H₄³⁺ as an irregular cluster: a lower bound from the local energy, built term by term

An electron moves around these fixed nuclei, with positions (x, y, z) in bohr:
  1: charge 1 at (−0.1, 0.6, 0.3)
  2: charge 1 at (0.4, −0.8, 0.2)
  3: charge 1 at (−1.2, −0.1, −0.2)
  4: charge 1 at (0.9, 0.3, −0.3)
E is the ground-state energy. In atomic units, without the constant repulsion between the nuclei, H = −∇²/2 + V, where V is the sum over the nuclei of −(charge)/(distance from the nucleus). Write Δ for ∇².
A variational calculation with many Gaussians gives E ≈ −2.8303 (computed). The task is to prove a lower bound without a basis set.

Terms that are alike share a coefficient, and are written as sums:
  Σ is over all the nuclei
  Σ_A is over nucleus 1
  Σ_B is over nucleus 2
  Σ_C is over nucleus 3
  Σ_D is over nucleus 4
  Σ_K is over the pair (1, 4), 1.2 apart
  Σ_L is over the pair (2, 4), 1.3 apart
  Σ_M is over the pair (1, 3), 1.4 apart
  Σ_N is over the pair (1, 2), 1.5 apart
  Σ_O is over the pair (2, 3), 1.8 apart
  Σ_U is over the triple (1, 2, 3)
Inside a sum, a, b and d are the electron's distances from the first, second and third nucleus. So |∇a| = 1 and Δa = 2/a, and c = ∇a·∇b is the cosine of the angle between the directions to the two nuclei. Also r² = x² + y² + z².

The local energy of φ = exp(−S) is
  W = Hφ/φ = V + ΔS/2 − |∇S|²/2.
For any state ψ, integration by parts gives ⟨ψ|H − W|ψ⟩ = ∫|∇ψ − ψ∇φ/φ|²/2 ≥ 0, so E ≥ inf W (Barta's inequality). Here S must be finite inside the region. It may have cusps, but no kink across a surface, which would add a delta function to W. W is concave in the coefficients of S, so optimizing them is a convex problem with one constraint for each configuration, and only a few constraints are active. Adding a multiple of f to S changes W at the rate Δf/2 − ∇S·∇f. It can raise the best bound by at most its coefficient times the sum of these rates, weighted by the active constraints' Lagrange multipliers. Limits are for ε → 0⁺. Where W diverges, the constraint is that its leading coefficient is not negative, and the rates are those of that coefficient. The rates use the printed coefficients. Multipliers and optimized values are only computed. The multipliers add up to 1, apart from those where W diverges, and negligible ones are left out. “Proved” means that W ≥ the bound was verified for all configurations by interval arithmetic on boxes, with 1/r as a coordinate far away, and with each pole bounded through its coefficient. Proved bounds are rounded down, and the gaps and their percentages come from the bounds and E as printed.

Start with S = α Σ_A(a) + β Σ_B(a) + γ Σ_C(a) + δ Σ_D(a), a product of orbitals on all the nuclei. W's poles at the nuclei must not be negative, so α ≥ 1, β ≥ 1, γ ≥ 1 and δ ≥ 1. But far away all the ∇a are parallel, so |∇S|² tends to at least 16, and the best bound is only −8. S needs each cusp only near its own nucleus.

Each new term comes from a scan of simple ones, with additive constants sized from the variational calculation. Every candidate in turn is added, with all the coefficients roughly optimized, and one is picked by how close its bound comes to the computed E, with a penalty for a long formula. The other candidates shown are sampled afterwards, favouring those that gain, but leaving out any that beat it or nearly tie. Pairs of the candidates shown are tried too, though some may be skipped. A pair is kept only if it looks clearly better than those tried that include the term picked and have no tiny coefficient. The search also tries dropping a term that it added earlier, or changing any additive constant in it. These tries are reported only when they are adopted.

Round 1. About 360 candidates are tried for a term ηf, including these:
  f = ln(1.5 Σ_A(exp(−2a)) + Σ_B(exp(−2a)) + Σ_C(exp(−2a)) + Σ_D(exp(−2a))).
  f = Σ_K(1/(3 + ab)), Δf = Σ_K(−2a/(b(3 + ab)²) − 2b/(a(3 + ab)²) − 2c/(3 + ab)² + 2a²/(3 + ab)³ + 2b²/(3 + ab)³ + 4abc/(3 + ab)³).
  f = ln(Σ_A(exp(−a)) + Σ_B(exp(−a)) + 0.5 Σ_C(exp(−a)) + Σ_D(exp(−a))).
  f = Σ_N(a/(a + b)), Δf = Σ_N(2/(a(a + b)) − 2(2 + c)/(a + b)² − 2a/(b(a + b)²) + 4a(1 + c)/(a + b)³).
  f = ln(Σ(exp(−1.2a))), for which, with m for the sum, ∇m = Σ((−1.2 exp(−1.2a))∇a), Δm = Σ((1.44 − 2.4/a) exp(−1.2a)) and Δf = Δm/m − |∇m|²/m².
With all the coefficients optimized again:
  f | best η | bound
  ln(1.5 Σ_A(exp(−2a)) + Σ_B(exp(−2a)) + Σ_C(exp(−2a)) + Σ_D(exp(−2a))) | −0.42 | −3.01
  Σ_K(1/(3 + ab)) | −9.3 | −5.13
  ln(Σ_A(exp(−a)) + Σ_B(exp(−a)) + 0.5 Σ_C(exp(−a)) + Σ_D(exp(−a))) | −1.9 | −2.99
  Σ_N(a/(a + b)) | no gain (meaning under about 1% of what is left to gain)
  ln(Σ(exp(−1.2a))) | −1.1 | −2.92
Keep ln(Σ(exp(−1.2a))), so that S = α Σ_A(a) + β Σ_B(a) + γ Σ_C(a) + δ Σ_D(a) + η ln(Σ(exp(−1.2a))).
With η = −1.09, δ = 0.19, γ = 0.125, β = 0.16 and α = 0.24, E ≥ −2.928 is proved, which leaves a gap of 0.098 to the computed E.
At the optimum, the active constraints are:
  (1) (0.16, −0.21, −0.52), 0.93 from nucleus 4: multiplier 0.48
  (2) (−0.27, 0.95, 0.43), 0.41 from nucleus 1: multiplier 0.3
  (3) (0.5, −1.1, 0.2), 0.32 from nucleus 2: multiplier 0.09
  (4) (0.66, 0.14, 0.59), 0.93 from nucleus 1: multiplier 0.09
  (5) (1.2, 0.3, −0.4), 0.32 from nucleus 4: multiplier 0.04

Round 2. About 310 candidates are tried for a term ζf, including these:
  f = Σ_K(1/(a + b)), Δf = Σ_K(−2/(a(a + b)²) − 2/(b(a + b)²) + 4(1 + c)/(a + b)³).
  f = ln(Σ(1/(2 + a))), for which, with m for the sum, ∇m = Σ((−1/(2 + a)²)∇a), Δm = Σ(2/(2 + a)³ − 2/(a(2 + a)²)) and Δf = Δm/m − |∇m|²/m².
  f = Σ_L(ln(0.3 + ab)), Δf = Σ_L(2a/(b(0.3 + ab)) + 2b/(a(0.3 + ab)) + 2c/(0.3 + ab) − a²/(0.3 + ab)² − b²/(0.3 + ab)² − 2abc/(0.3 + ab)²).
  f = Σ_L(ln(1 + ab)), Δf = Σ_L(2a/(b(1 + ab)) + 2b/(a(1 + ab)) + 2c/(1 + ab) − a²/(1 + ab)² − b²/(1 + ab)² − 2abc/(1 + ab)²).
  f = Σ_L((a − b)⁴), Δf = Σ_L(8(a − b)³/a − 8(a − b)³/b + 24(1 − c)(a − b)²).
  f = Σ_U(abd/(a + b + d)³).
With all the coefficients optimized again:
  f | rates at (1), (2), (3), (4), (5) | weighted sum | best ζ | bound
  Σ_K(1/(a + b)) | 0.20, 0.54, 0.29, 0.23, 0.59 | 0.33 | 0.049 | −2.911
  ln(Σ(1/(2 + a))) | −0.033, 0.11, 0.048, 0.044, 0.049 | 0.027 | 1.1 | −2.894
  Σ_L(ln(0.3 + ab)) | 0.17, −1.3, 0.54, −0.14, 0.59 | −0.25 | −0.013 | −2.923
  Σ_L(ln(1 + ab)) | 0.26, −1.0, 0.94, 0.065, 0.92 | −0.048 | no gain
  Σ_L((a − b)⁴) | 0.015, 0.36, −12, 0.14, −6.8 | −1.2 | no gain
  Σ_U(abd/(a + b + d)³) | −0.024, −0.0058, 0.019, −0.011, −0.0060 | −0.013 | −0.78 | −2.919
Keep ln(Σ(1/(2 + a))), so that S = α Σ_A(a) + β Σ_B(a) + γ Σ_C(a) + δ Σ_D(a) + η ln(Σ(exp(−1.2a))) + ζ ln(Σ(1/(2 + a))).
With ζ = 1.13, η = −1.23, δ = 0.24, γ = 0.17, β = 0.22 and α = 0.296, E ≥ −2.896 is proved, which leaves a gap of 0.066.
At the optimum, the active constraints are:
  (1) (0.11, −0.2, −0.54), 0.97 from nucleus 4: multiplier 0.41
  (2) (−0.41, 0.93, 0.36), 0.46 from nucleus 1: multiplier 0.29
  (3) (0.71, 0.15, 0.63), 0.96 from nucleus 4: multiplier 0.22
  (4) (1.06, 0.32, −0.35), 0.17 from nucleus 4: multiplier 0.03
  (5) (−1/ε, −0.3/ε, 0.1/ε), far away: multiplier 0.03
  (6) (0.43, −0.87, 0.21), 0.077 from nucleus 2: multiplier 0.02

Round 3. About 310 candidates are tried for a term κf, including these:
  f = Σ_O(ab/(a + b)), Δf = Σ_O(2a/(b(a + b)) + 2b/(a(a + b)) + 2c/(a + b) − 2a(2 + c)/(a + b)² − 2b(2 + c)/(a + b)² + 4ab(1 + c)/(a + b)³).
  f = ln(Σ_A(exp(−2a)) + Σ_B(exp(−2a)) + 2 Σ_C(exp(−2a)) + Σ_D(exp(−2a))).
  f = Σ_K(ln(a + b)), Δf = Σ_K(2/(a(a + b)) + 2/(b(a + b)) − 2(1 + c)/(a + b)²).
  f = x/√(3 + r²), Δf = 3r²x/((3 + r²)²√(3 + r²)) − 5x/((3 + r²)√(3 + r²)).
  f = Σ_O(ab/(0.3 + a + b)), Δf = Σ_O(2a/(b(0.3 + a + b)) + 2b/(a(0.3 + a + b)) + 2c/(0.3 + a + b) − 2a(2 + c)/(0.3 + a + b)² − 2b(2 + c)/(0.3 + a + b)² + 4ab(1 + c)/(0.3 + a + b)³).
  f = (x³ − 3xy²)/(3 + r²)³, Δf = −54x³/(3 + r²)⁴ + 162xy²/(3 + r²)⁴ + 48r²x³/(3 + r²)⁵ − 144r²xy²/(3 + r²)⁵.
One more from the sample is left out, because its weighted sum of rates is unreliable.
With all the coefficients optimized again:
  f | rates at (1), (2), (3), (4), (5), (6) | weighted sum | best κ | bound
  Σ_O(ab/(a + b)) | 0.0015, −0.29, −0.11, −0.50, −1.2, 9.9 | 0.039 | no gain
  ln(Σ_A(exp(−2a)) + Σ_B(exp(−2a)) + 2 Σ_C(exp(−2a)) + Σ_D(exp(−2a))) | 0.769, 0.0774, 1.02, −6.35, 4.80, −18.5 | 0.15 | 0.12 | −2.882
  Σ_K(ln(a + b)) | −0.15, −0.63, −0.24, 1.2, 0, −0.80 | −0.28 | −0.047 | −2.886
  x/√(3 + r²) | 0.068, 0.46, −0.48, −0.80, 0, −0.32 | 0.025 | 0.036 | −2.893
  Σ_O(ab/(0.3 + a + b)) | 0.030, −0.29, −0.10, −0.49, −1.2, 8.7 | 0.030 | no gain
  (x³ − 3xy²)/(3 + r²)³ | 0.0029, −0.10, −0.036, −0.071, 0, 0.11 | −0.036 | −0.11 | −2.891
Keep ln(Σ_A(exp(−2a)) + Σ_B(exp(−2a)) + 2 Σ_C(exp(−2a)) + Σ_D(exp(−2a))), so that S = α Σ_A(a) + β Σ_B(a) + γ Σ_C(a) + δ Σ_D(a) + η ln(Σ(exp(−1.2a))) + ζ ln(Σ(1/(2 + a))) + κ ln(Σ_A(exp(−2a)) + Σ_B(exp(−2a)) + 2 Σ_C(exp(−2a)) + Σ_D(exp(−2a))).
With κ = 0.1, ζ = 1.14, η = −1.488, δ = 0.211, γ = 0.154, β = 0.186 and α = 0.26, E ≥ −2.885 is proved, which leaves a gap of 0.055.
At the optimum, the active constraints are:
  (1) (−0.13, −0.05, −0.41), 0.96 from nucleus 1: multiplier 0.4
  (2) (0, 0.4, 0.9), 0.64 from nucleus 1: multiplier 0.33
  (3) (−0.16, 0.98, 0.47), 0.42 from nucleus 1: multiplier 0.11
  (4) (1.14, 0.27, −0.35), 0.25 from nucleus 4: multiplier 0.09
  (5) (0.48, −0.94, 0.21), 0.16 from nucleus 2: multiplier 0.04
  (6) (−1/ε, −0.3/ε, 0.1/ε), far away: multiplier 0.03

Round 4. About 300 candidates are tried for a term νf, including these:
  f = Σ_N(ln(3 + ab)), Δf = Σ_N(2a/(b(3 + ab)) + 2b/(a(3 + ab)) + 2c/(3 + ab) − a²/(3 + ab)² − b²/(3 + ab)² − 2abc/(3 + ab)²).
  f = Σ_K(ln(3 + (a − b)²)), Δf = Σ_K(4(a − b)/(a(3 + (a − b)²)) − 4(a − b)/(b(3 + (a − b)²)) + 4(1 − c)/(3 + (a − b)²) + 8(a − b)²(c − 1)/(3 + (a − b)²)²).
  f = Σ_K((a − b)²), Δf = Σ_K(12 − 4a/b − 4b/a − 4c).
  f = ln(3 + r²), Δf = 6/(3 + r²) − 4r²/(3 + r²)².
  f = Σ_M(ln(0.3 + ab)), Δf = Σ_M(2a/(b(0.3 + ab)) + 2b/(a(0.3 + ab)) + 2c/(0.3 + ab) − a²/(0.3 + ab)² − b²/(0.3 + ab)² − 2abc/(0.3 + ab)²).
  f = Σ_K(ln(a + b)).
With all the coefficients optimized again:
  f | rates at (1), (2), (3), (4), (5), (6) | weighted sum | best ν | bound
  Σ_N(ln(3 + ab)) | 0.099, −0.035, 0.22, −0.46, 2.3, 0 | 0.10 | 0.026 | −2.881
  Σ_K(ln(3 + (a − b)²)) | 0.46, −0.23, −0.60, −1.8, 0.099, 0 | −0.12 | no gain
  Σ_K((a − b)²) | 1.4, −0.59, −2.2, −7.8, 0.33, 0 | −0.57 | no gain
  ln(3 + r²) | 0.65, −0.12, −0.37, −0.46, −0.36, 0 | 0.12 | 0.15 | −2.872
  Σ_M(ln(0.3 + ab)) | 0.40, −0.79, −0.54, −1.4, −1.3, 0 | −0.34 | −0.0066 | −2.880
  Σ_K(ln(a + b)) | 0.026, −0.57, −0.55, 0.028, −0.78, 0 | −0.27 | −0.053 | −2.873
Keep ln(3 + r²), so that S = α Σ_A(a) + β Σ_B(a) + γ Σ_C(a) + δ Σ_D(a) + η ln(Σ(exp(−1.2a))) + ζ ln(Σ(1/(2 + a))) + κ ln(Σ_A(exp(−2a)) + Σ_B(exp(−2a)) + 2 Σ_C(exp(−2a)) + Σ_D(exp(−2a))) + ν ln(3 + r²).
With ν = 0.15, κ = 0.13, ζ = 1.4, η = −1.65, δ = 0.175, γ = 0.114, β = 0.154 and α = 0.22, E ≥ −2.873 is proved, which leaves a gap of 0.043.
At the optimum, the active constraints are:
  (1) (0.37, 0.39, 0.89), 0.78 from nucleus 1: multiplier 0.48
  (2) (−0.59, −0.16, 0.61), 0.96 from nucleus 1: multiplier 0.46
  (3) (−0.3, −0.1, −0.4), 0.92 from nucleus 3: multiplier 0.06
  (4) (0.9 + ε, 0.3, −0.3), on nucleus 4: εW → δ − 0.789η − 0.184ζ − 1.68κ − 1 (to three digits), multiplier 0.47
  (5) (0.4 + ε, −0.8, 0.2), on nucleus 2: εW → β − 0.804η − 0.185ζ − 1.7κ − 1 (to three digits), multiplier 0.047

Round 5. About 300 candidates are tried for a term τf, including these:
  f = Σ_K(1/(0.3 + ab)), Δf = Σ_K(−2a/(b(0.3 + ab)²) − 2b/(a(0.3 + ab)²) − 2c/(0.3 + ab)² + 2a²/(0.3 + ab)³ + 2b²/(0.3 + ab)³ + 4abc/(0.3 + ab)³).
  f = ln(Σ_A(exp(−2a)) + Σ_B(exp(−2a)) + 0.7 Σ_C(exp(−2a)) + Σ_D(exp(−2a))).
  f = Σ_L(a/(a + b)), Δf = Σ_L(2/(a(a + b)) − 2(2 + c)/(a + b)² − 2a/(b(a + b)²) + 4a(1 + c)/(a + b)³).
  f = Σ_D(ln(0.3 + a)), Δf = Σ_D(2/(a(0.3 + a)) − 1/(0.3 + a)²).
  f = Σ_N(1/(a² + b²)), Δf = Σ_N(−12/(a² + b²)² + 8a²/(a² + b²)³ + 8b²/(a² + b²)³ + 16abc/(a² + b²)³).
  f = ln(Σ_A(exp(−2a)) + 1.5 Σ_B(exp(−2a)) + Σ_C(exp(−2a)) + Σ_D(exp(−2a))).
  f = y²/(1 + r²)², Δf = 2/(1 + r²)² − 28y²/(1 + r²)³ + 24r²y²/(1 + r²)⁴.
With all the coefficients optimized again:
  f | rates at (1), (2), (3), (4), (5) | weighted sum | best τ | bound
  Σ_K(1/(0.3 + ab)) | 1.3, 0.78, 0.59, −13, 0 | −5.1 | −0.0011 | −2.868
  ln(Σ_A(exp(−2a)) + Σ_B(exp(−2a)) + 0.7 Σ_C(exp(−2a)) + Σ_D(exp(−2a))) | 1.1, 0.95, 0.54, −1.7, −1.7 | 0.12 | 0.036 | −2.870
  Σ_L(a/(a + b)) | 0.036, 0.075, 0.017, −0.76, 0.76 | −0.27 | −0.0090 | −2.870
  Σ_D(ln(0.3 + a)) | −0.43, −0.43, −0.030, 3.3, 0 | 1.1 | 0.0042 | −2.868
  Σ_N(1/(a² + b²)) | 0.50, 0.35, 0.19, 0, 0 | 0.41 | 0.0081 | −2.869
  ln(Σ_A(exp(−2a)) + 1.5 Σ_B(exp(−2a)) + Σ_C(exp(−2a)) + Σ_D(exp(−2a))) | 1.19, 0.956, 0.492, −1.65, −1.82 | 0.18 | 0.060 | −2.864
  y²/(1 + r²)² | 0.16, 0.26, 0.55, 0, 0 | 0.23 | 0.013 | −2.870
Keep ln(Σ_A(exp(−2a)) + 1.5 Σ_B(exp(−2a)) + Σ_C(exp(−2a)) + Σ_D(exp(−2a))), so that S = α Σ_A(a) + β Σ_B(a) + γ Σ_C(a) + δ Σ_D(a) + η ln(Σ(exp(−1.2a))) + ζ ln(Σ(1/(2 + a))) + κ ln(Σ_A(exp(−2a)) + Σ_B(exp(−2a)) + 2 Σ_C(exp(−2a)) + Σ_D(exp(−2a))) + ν ln(3 + r²) + τ ln(Σ_A(exp(−2a)) + 1.5 Σ_B(exp(−2a)) + Σ_C(exp(−2a)) + Σ_D(exp(−2a))).
With τ = 0.06, ν = 0.3, κ = 0.14, ζ = 1.5, η = −1.9, δ = 0.112, γ = 0.056, β = 0.096 and α = 0.16, E ≥ −2.866 is proved, which leaves a gap of 0.036.

In all, S = 0.16 Σ_A(a) + 0.096 Σ_B(a) + 0.056 Σ_C(a) + 0.112 Σ_D(a) − 1.9 ln(Σ(exp(−1.2a))) + 1.5 ln(Σ(1/(2 + a))) + 0.14 ln(Σ_A(exp(−2a)) + Σ_B(exp(−2a)) + 2 Σ_C(exp(−2a)) + Σ_D(exp(−2a))) + 0.3 ln(3 + r²) + 0.06 ln(Σ_A(exp(−2a)) + 1.5 Σ_B(exp(−2a)) + Σ_C(exp(−2a)) + Σ_D(exp(−2a)))
gives E ≥ −2.866. The gap is 1.3% of the binding energy, −E.